The one-dimensional soft-Coulomb model of [He–He–H–H]²⁺

Four electrons on a continuous line repel by w(r) = 1/√(r² + 1), in atomic units. Fixed nuclei of charges 2, 2, 1 and 1 at x = −3, −1, 1 and 3 attract each with v(x) = −2/√((x + 3)² + 1) − 2/√((x + 1)² + 1) − 1/√((x − 1)² + 1) − 1/√((x − 3)² + 1). E is the lowest triplet, and E′ the second triplet. Nuclear repulsion is not included.

Bounds, including those on v, orbital energies and Onsager's cost, are rounded outwards (lower ones down, upper ones up). Gaps and the percentage recovered come from the printed numbers.

Cutting the line at ±13 with Neumann conditions can only lower E, and v ≥ −0.499 outside. With one, two, three or four electrons out there, their repulsion dropped and the rest bounded as below, the energy is at least −7.601 − 0.499 = −8.100, −5.799 − 2 × 0.499 = −6.797, −3.233 − 3 × 0.499 = −4.730 or −4 × 0.499 = −1.996. So a lower bound for |x| < 13 holds on the whole line, up to −8.100.

At the nuclei, v(−3) = −2 − 2/√5 − 1/√17 − 1/√37 = −3.301, v(−1) = −2/√5 − 2 − 1/√5 − 1/√17 = −3.584, v(1) = −2/√17 − 2/√5 − 1 − 1/√5 = −2.827 and v(3) = −2/√37 − 2/√17 − 1/√5 − 1 = −2.261. Inside the cuts, orbitals 1 to 5 have energies of at least −3.233, −2.718, −2.303, −1.887, −1.528. Dropping w gives E ≥ −2 × 3.233 − 2.718 − 2.303 = −11.487.

Onsager: w is positive definite, so the four electrons with countercharges 1.2, 1.3, 0.7 and 0.6 at −3, −1, 1 and 3 have energy ≥ 0, self-terms included. In place of their repulsion, v becomes −0.8/√((x + 3)² + 1) − 0.7/√((x + 1)² + 1) − 0.3/√((x − 1)² + 1) − 0.4/√((x − 3)² + 1), at a cost of ½(4 + 1.2² + 1.3² + 0.7² + 0.6²)w(0) + 2.89w(2) + 1.62w(4) + 0.72w(6) ≤ 5.794. The new levels inside the cuts give E ≥ −2 × 1.120 − 0.833 − 0.621 − 5.794 = −9.488, recovering 74% of w's effect (about 2.69).

A preliminary trial state gives E ≤ −8.79. Bazley's inequality w ≥ P[P(w + c)⁻¹P]⁻¹P − c holds for any projection P and shift c > 0. If P keeps the orbital products with energy under the cutoff −8.79 + 6c, all others stay at or above −8.79, and a finite matrix gives the bound. Projected singly, the pairs in the orbitals (1,1,2,3), even or odd under exchange, would trade means for harmonic means:
pair | number | ⟨w⟩ | 1/⟨1/(w + 0.02)⟩ − 0.02
(1,1) even | 1 | 0.711 | 0.633
(1,2) odd | 1.5 | 0.570 − 0.122 ≈ 0.448 | 0.399
(1,2) even | 0.5 | 0.570 + 0.122 ≈ 0.692 | 0.604
(1,3) odd | 1.5 | 0.454 − 0.046 ≈ 0.408 | 0.355
(1,3) even | 0.5 | 0.454 + 0.046 ≈ 0.500 | 0.375
(2,3) odd | 1 | 0.472 − 0.121 ≈ 0.351 | 0.281
First order is about −11.487 + 0.711 + 1.5 × 0.448 + 0.5 × 0.692 + 1.5 × 0.408 + 0.5 × 0.500 + 0.351 ≈ −8.545. The cutoff −8.67 keeps 105 triplets and gives −8.812. The best trial state's main configurations in the first eight orbitals have these uncertified weights.
orbitals | energy | in that matrix's lowest state | in the best trial state
(1,1,2,3) | −2 × 3.233 − 2.718 − 2.303 = −11.487 | 0.6750 | 0.6676
(1,1,2,4) | −2 × 3.233 − 2.718 − 1.887 = −11.071 | 0.1563 | 0.1569
(1,1,2,5) | −2 × 3.233 − 2.718 − 1.528 = −10.712 | 0.0747 | 0.0764
(1,1,3,4) | −2 × 3.233 − 2.303 − 1.887 = −10.656 | 0.0437 | 0.0443
(1,2,3,4) | −3.233 − 2.718 − 2.303 − 1.887 = −10.141 | 0.0175 | 0.0191
(1,1,3,5) | −2 × 3.233 − 2.303 − 1.528 = −10.297 | 0.0073 | 0.0079
(1,2,3,3) | −3.233 − 2.718 − 2 × 2.303 = −10.557 | 0.0059 | 0.0062
all others | – | 0.0196 | 0.0216

Rayleigh–Ritz with walls at ±13 gives upper bounds, and gaps are relative to w's effect, 2.69.
c | cutoff | Neumann states | lower | upper | gap | time
0.02 | −8.67 | 105 | −8.812 | −8.793 | 0.71% | 70 ms
0.15 | −7.89 | 253 | −8.8029 | −8.7947 | 0.30% | 0.11 s
0.3 | −6.99 | 616 | −8.7991 | −8.7953 | 0.14% | 0.27 s
With fewer states, Neumann cuts at ±5 give −8.859 inside but only −9.286 outside, and walls there give −8.734. Neumann cuts at ±7 give −8.800 inside and −8.639 outside, and walls there give −8.794. Altogether −8.7991 ≤ E ≤ −8.7953.

The same method encloses the other state.
state | bound without w (inside the cuts) | main orbitals and weight | lower | upper | minus E
second triplet | −11.071 | (1,2,2,3), 26% | −8.4534 | −8.4492 | [0.3419, 0.3499]

Moving the four nuclei gives:
spacings | nuclear repulsion | that plus E | E′ − E
1, 1, 1 | 7w(1) + 4w(2) + 2w(3) = 7.3711 | [−3.2162, −3.2098] | [0.3953, 0.4077]
1.5, 1.5, 1.5 | 7w(1.5) + 4w(3) + 2w(4.5) = 5.5817 | [−4.0405, −4.0356] | [0.3969, 0.4067]
2, 2, 2 | 7w(2) + 4w(4) + 2w(6) = 4.42944 | [−4.3697, −4.3658] | [0.3419, 0.3499]
2.5, 2.5, 2.5 | 7w(2.5) + 4w(5) + 2w(7.5) = 3.6485 | [−4.4723, −4.4671] | [0.2688, 0.2805]
3.5, 3.5, 3.5 | 7w(3.5) + 4w(7) + 2w(10.5) = 2.6784 | [−4.4615, −4.4553] | [0.1357, 0.1538]
So along this path the total has a local minimum between (2, 2, 2) and (3.5, 3.5, 3.5).